The zero-point energy of springs on a graph of six sites and six bonds

Each site has a position x and a momentum p = −i∂/∂x. Enclose the lowest eigenvalue E₀ of
  (a) 2H = Σ pᵢ² + x₁² + 4x₂² + x₃² + x₄² + 4x₅² + x₆² + 4(x₁ − x₂)² + 3(x₂ − x₃)² + 3(x₃ − x₄)² + 4(x₃ − x₅)² + (x₄ − x₅)² + 3(x₅ − x₆)²
  (b) 2H = Σ pᵢ² + 4x₁² + x₂² + 4x₃² + 4x₄² + x₅² + 4x₆² + 2(x₁ − x₂)² + (x₂ − x₃)² + 4(x₃ − x₄)² + 2(x₃ − x₅)² + (x₄ − x₅)² + (x₅ − x₆)²

Bounds are rounded outwards (lower ones down, upper ones up), and the rounded matrix W has its diagonal lowered where the proof needs it. Percentages come from the rounded numbers as printed.

(a) The potential is xᵀKx/2, with K = [[5, −4, 0, 0, 0, 0], [−4, 11, −3, 0, 0, 0], [0, −3, 11, −3, −4, 0], [0, 0, −3, 5, −1, 0], [0, 0, −4, −1, 12, −3], [0, 0, 0, 0, −3, 4]]. Dropping the springs gives E₀ ≥ 4, and a product of Gaussians gives E₀ ≤ ½Σ√Kᵢᵢ = 1 + √3 + √5 + √11 ≤ 8.2848. The exact answer is ½ tr √K, so let W be a rounded, symmetric √K. With A = ∇ + Wx and R = K − W², 2H = A†·A + ΣWᵢᵢ + xᵀRx. If R is diagonally dominant then R ⪰ 0, and ½ tr W is a lower bound. The energy of the state exp(−xᵀWx/2) exceeds that by ¼ tr(RW⁻¹), which is at most (tr R)/(4w) if W ⪰ w > 0.

Keeping only the diagonal and the bonds, take W = [[1.9, −0.8, 0, 0, 0, 0], [−0.8, 3, −0.5, 0, 0, 0], [0, −0.5, 2.9, −0.6, −0.7, 0], [0, 0, −0.6, 1.9, −0.3, 0], [0, 0, −0.7, −0.3, 3.2, −0.6], [0, 0, 0, 0, −0.6, 1.7]].
Then R = [[0.75, −0.08, −0.4, 0, 0, 0], [−0.08, 1.11, −0.05, −0.3, −0.35, 0], [−0.4, −0.05, 1.49, −0.33, 0.09, −0.42], [0, −0.3, −0.33, 0.94, 0.11, −0.18], [0, −0.35, 0.09, 0.11, 0.82, −0.06], [0, 0, −0.42, −0.18, −0.06, 0.75]], whose diagonal dominates by 0.27, 0.33, 0.2, 0.02, 0.21, 0.09. So E₀ ≥ 7.3. Gershgorin's discs give w = 1, and E₀ ≤ 7.3 + 5.86/(4·1) = 8.765, which does not improve on the earlier upper bound.

Take W = [[2.06, −0.76, −0.08, −0.02, −0.02, 0], [−0.76, 3.16, −0.5, −0.06, −0.06, −0.02], [−0.08, −0.5, 3.12, −0.6, −0.66, −0.08], [−0.02, −0.06, −0.6, 2.08, −0.26, −0.06], [−0.02, −0.06, −0.66, −0.26, 3.32, −0.58], [0, −0.02, −0.08, −0.06, −0.58, 1.86]].
Then R = [[0.1716, −0.0752, 0.0092, −0.016, 0.004, −0.0344], [−0.0752, 0.1792, 0.002, −0.0176, 0.0164, 0.022], [0.0092, 0.002, 0.2072, −0.088, 0.0164, −0.0304], [−0.016, −0.0176, −0.088, 0.2384, −0.0308, 0.0364], [0.004, 0.0164, 0.0164, −0.0308, 0.134, −0.0652], [−0.0344, 0.022, −0.0304, 0.0364, −0.0652, 0.1936]], whose diagonal dominates by 0.0328, 0.046, 0.0612, 0.0496, 0.0012, 0.0052. So E₀ ≥ 7.8. Gershgorin's discs give w = 1.08, and E₀ ≤ 7.8 + 1.124/(4·1.08) = 1741/216 ≤ 8.0602.

Hence 7.8 ≤ E₀ ≤ 8.0602, a gap of 6.4% of the upper bound on what the springs add (8.0602 − 4 = 4.0602). Numerically (uncertified) E₀ ≈ 7.9141, so the upper bound has 56% of the slack.

(b) Now K = [[6, −2, 0, 0, 0, 0], [−2, 4, −1, 0, 0, 0], [0, −1, 11, −4, −2, 0], [0, 0, −4, 9, −1, 0], [0, 0, −2, −1, 5, −1], [0, 0, 0, 0, −1, 5]]. Without springs, E₀ ≥ 5, and a product of Gaussians gives E₀ ≤ ½Σ√Kᵢᵢ = 5/2 + √5 + √6/2 + √11/2 ≤ 7.6192.

Take W = [[2.3, −0.5, 0, 0, 0, 0], [−0.5, 1.8, −0.2, 0, 0, 0], [0, −0.2, 3.1, −0.7, −0.4, 0], [0, 0, −0.7, 2.8, −0.3, 0], [0, 0, −0.4, −0.3, 2, −0.2], [0, 0, 0, 0, −0.2, 2.1]].
Then R = [[0.46, 0.05, −0.1, 0, 0, 0], [0.05, 0.47, −0.02, −0.14, −0.08, 0], [−0.1, −0.02, 0.7, 0.01, −0.17, −0.08], [0, −0.14, 0.01, 0.58, 0.16, −0.06], [0, −0.08, −0.17, 0.16, 0.71, −0.18], [0, 0, −0.08, −0.06, −0.18, 0.55]], whose diagonal dominates by 0.31, 0.18, 0.32, 0.21, 0.12, 0.23. So E₀ ≥ 7.05. Gershgorin's discs give w = 1.1, and E₀ ≤ 7.05 + 3.47/(4·1.1) = 3449/440 ≤ 7.8387, which does not improve on the earlier upper bound.

Take W = [[2.35, −0.45, 0, 0, 0, 0], [−0.45, 1.8, −0.2, −0.05, 0, 0], [0, −0.2, 3.1, −0.65, −0.4, 0], [0, −0.05, −0.65, 2.8, −0.25, 0], [0, 0, −0.4, −0.25, 2.1, −0.25], [0, 0, 0, 0, −0.25, 2.15]].
Then R = [[0.275, −0.1325, −0.09, −0.0225, 0, 0], [−0.1325, 0.515, −0.0525, 0.1, −0.0925, 0], [−0.09, −0.0525, 0.7675, −0.275, −0.0825, −0.1], [−0.0225, 0.1, −0.275, 0.6725, −0.035, −0.0625], [0, −0.0925, −0.0825, −0.035, 0.305, 0.0625], [0, 0, −0.1, −0.0625, 0.0625, 0.315]], whose diagonal dominates by 0.03, 0.1375, 0.1675, 0.1775, 0.0325, 0.09. So E₀ ≥ 7.15. Gershgorin's discs give w = 1.1, and E₀ ≤ 7.15 + 2.85/(4·1.1) = 3431/440 ≤ 7.7978, which does not improve on the earlier upper bound.

Hence 7.15 ≤ E₀ ≤ 7.6192, a gap of 18% of the upper bound on what the springs add (7.6192 − 5 = 2.6192). Numerically E₀ ≈ 7.4337, so the lower bound has 60% of the slack.